Nucleation of superconductivity at a surface in a stepped magnetic field

The linearized Ginzburg–Landau operator H = −∂²/∂x² + (−i∂/∂y − A(x))² acts in the continuum half-plane, with ∂ψ/∂x = 0 at x = 0. The field B = A′ is 0 for 0 < x < 2 and 1 for x > 2, and A(0) = 0. Enclose E, the bottom of the spectrum.

Bounds are rounded outwards (lower ones down, upper ones up), and the least values of G and the parabolas' minima are rounded down. Gaps come from the printed numbers.

Here A = 0 and x − 2 in turn. For ψ = e^(iky)f(x), the potential for f is (A − k)², with lowest level E(k).

From above, take f = 63 − 4x − 4x² on 0 < x < 3.5, and 0 elsewhere.
x | ∫f² | ∫f′² | ∫Af² | ∫A²f²
0 to 2 | 87886/15 | 992/3 | 0 | 0
2 to 3.5 | 8523/10 | 1032 | 2727/8 | 59697/280
The best k is ⟨A⟩ ≈ 0.0508, with energy 0.2030 + 0.0318 − 0.0026, so E ≤ 0.233.

At k = 0.1, for any continuous F, expanding ∫(f′ + Ff)² ≥ 0 bounds E(k) by the least of G = F′ − F² + (A − 0.1)².
x | F | G | least
0 to 0.25 | 0.16x | 0.17 − 0.0256x² | 0.168
0.25 to 0.5 | 0.16x | 0.17 − 0.0256x² | 0.163
0.5 to 0.75 | −0.02 + 0.2x | 0.2096 + 0.008x − 0.04x² | 0.193
0.75 to 1 | −0.02 + 0.2x | 0.2096 + 0.008x − 0.04x² | 0.177
1 to 1.25 | −0.06 + 0.24x | 0.2464 + 0.0288x − 0.0576x² | 0.192
1.25 to 1.5 | −0.06 + 0.24x | 0.2464 + 0.0288x − 0.0576x² | 0.160
1.5 to 1.75 | −0.18 + 0.32x | 0.2976 + 0.1152x − 0.1024x² | 0.185
1.75 to 2 | −0.32 + 0.4x | 0.3076 + 0.256x − 0.16x² | 0.179
2 to 2.25 | −0.56 + 0.52x | 4.6164 − 3.6176x + 0.7296x² | 0.170
2.25 to 2.5 | −0.74 + 0.6x | 4.4624 − 3.312x + 0.64x² | 0.182
above 2.5 | −1.24 + 0.8x | 3.6724 − 2.216x + 0.36x² | 0.262
The boundary term has the right sign, as F(0) = 0 ≥ 0, so E(0.1) ≥ 0.160, against an uncertified estimate of 0.200.

Outside −2.5 ≤ k ≤ 2.5, |A − k| ≥ 2.5 for 0 ≤ x ≤ 2. Any zero of A − k then has 2.5 magnetic lengths of uniform field on each side. Cut out with Neumann ends, that oscillator starts above 0.98|B|, and the potential is higher everywhere else, so E(k) ≥ 0.98. In between, E(k) − k² is a minimum of functions linear in k, so it's concave and lies above its chords. Fine step potentials bound E(k) at each node:
k | E(k) ≥ | parabola below E back to the last node (rounded) | its minimum
−2.5 | 6.567 | – | –
−0.4 | 0.397 | k² − 0.0381k + 0.2218 | 0.397 at −0.4
0.1 | 0.199 | k² − 0.0960k + 0.1986 | 0.196 at 0.05
0.3 | 0.248 | k² − 0.1550k + 0.2045 | 0.199 at 0.1
1 | 0.790 | k² − 0.5257k + 0.3157 | 0.248 at 0.3
2.5 | 0.999 | k² − 3.3607k + 3.1507 | 0.327 at 1.68
The weakest stretch, −0.4 to 0.1, gives E ≥ 0.196.

Finite elements at k = 0.062 give E ≤ 0.198283. Adding nodes where the bound is weakest, with each E(k) bounded to five places:
nodes | weakest k | lower | gap/max abs(B) | seconds
2 | 0.56 | −2.8 | 3.0 | 0.5
4 | 0.22 | 0.184 | 0.014 | 0.8
7 | 0.06 | 0.19806 | 2.2e-4 | 1
8 | 0.06 | 0.198262 | 2.1e-5 | 1
With 8 nodes, the parabolas stay above the unrounded upper bound outside [0, 0.1], so any minimizing k lies there.

At k = 0.062, ⟨x⟩ ≈ 1.08, ⟨(A − k)²⟩ ≈ 0.0450 and E″ ≈ 1.8, and the regions hold 0.8658 and 0.1342 of the state (uncertified). The band dips at least 0.801 below the bulk Landau level 1.